Temple and Schur bounds for Fe₄ as a sulfide-bridged cubane

Sites 1, 3 are Fe²⁺ (s = 2); sites 2, 4 are Fe³⁺ (s = 5/2). H = Σ J Sᵢ·Sⱼ over 6 bonds (model values, cm⁻¹):
J = 300 on 1–2
J = 250 on 1–4, 2–3, 2–4, 3–4
J = 150 on 1–3
Bound E(S), the lowest energy of total spin S, and find the ground state's spin.

Bounds are rounded outwards (lower ones down, upper ones up), and the squared elements w and the terms of Schur's sum are rounded up. Errors and differences come from the printed numbers.

With S(…) summing spins, H is H₀ = 150 S₁·S₃ + 250 S(1,3)·S₄ + 250 S(1,3,4)·S₂ plus V = 50 S₁·S₂. If S(1,3) and S(1,3,4) have spins a and b, H₀ has Kambe's levels ε = −50 a(a+1) + 125 S(S+1) − 3087.5. Also 50 S₁·S₂ ≥ −50×2×(5/2 + 1) = −350.

By Weyl, a sector's nth level is at least its nth ε − 350; ρ is this bound for n = 2. Its first Kambe state has ⟨H⟩ = η ≥ E, where each bond of V adds J × projection factors × the dot product of the groups it joins. V's squared elements w to other states follow from 6j symbols, and only nonzero ones are listed. Temple gives E ≥ η − Σw/(ρ − η) if η < ρ. The Schur complement gives E ≥ L if L < ρ and Σ w/(ε − 350 − L) ≤ η − L.

S = 0, 5 multiplets: (a, b) = (4, 5/2) at ε = −4087.5, (3, 5/2) at −3687.5, (2, 5/2) at −3387.5, (1, 5/2) at −3187.5, …
  η = −4087.5 + 50×(4/7)×(−35/4) = −4337.5, and ρ = −4037.5.
  To (3, 5/2) at −3687.5: w = 50²×20/7 < 7143
  Temple: E ≥ −4337.5 − 7143/300 ≥ −4361.4.
  Schur: L = −4359.7 works, as 7143/322.2 ≤ 22.17 ≤ 22.2.

S = 1, 13 multiplets: (a, b) = (4, 3/2) at ε = −3837.5, (4, 5/2) at −3837.5, (4, 7/2) at −3837.5, (3, 3/2) at −3437.5, …
  η = −3837.5 + 50×(−21/4) = −4100. The lowest ε is degenerate, so Weyl's E ≥ −4187.5 stands.

Diagonalization certifies −4351.9487 ≤ E(0) ≤ −4351.9486. Errors from that upper end, relative to η − E ≈ −4337.5 + 4351.9486 = 14.4486, with Schur and Ritz keeping the lowest Kambe states exactly:
  Weyl: ≥ −4437.5 (592%)
  Temple: ≥ −4361.4 (65%)
  1 state: ≥ −4359.7 (54%), ≤ −4337.5 (100%)
  2 states: ≥ −4352.19 (1.7%), ≤ −4351.39 (3.9%)
  3 states: ≥ −4351.9547 (0.042%), ≤ −4351.932 (0.11%)
Second-order perturbation theory, −4337.5 − 7143/400 ≈ −4355.4, is too low by 24% of η − E.

For other spins Weyl gives E(2) ≥ −3687.5 from (4, 3/2), E(3) ≥ −2937.5 from (4, 3/2), E(4) ≥ −1937.5 from (4, 3/2), and no less for the rest. So S = 0 is lowest, by between −4187.5 + 4351.9486 = 164.4486 and −4100 + 4351.9487 = 251.9487 cm⁻¹.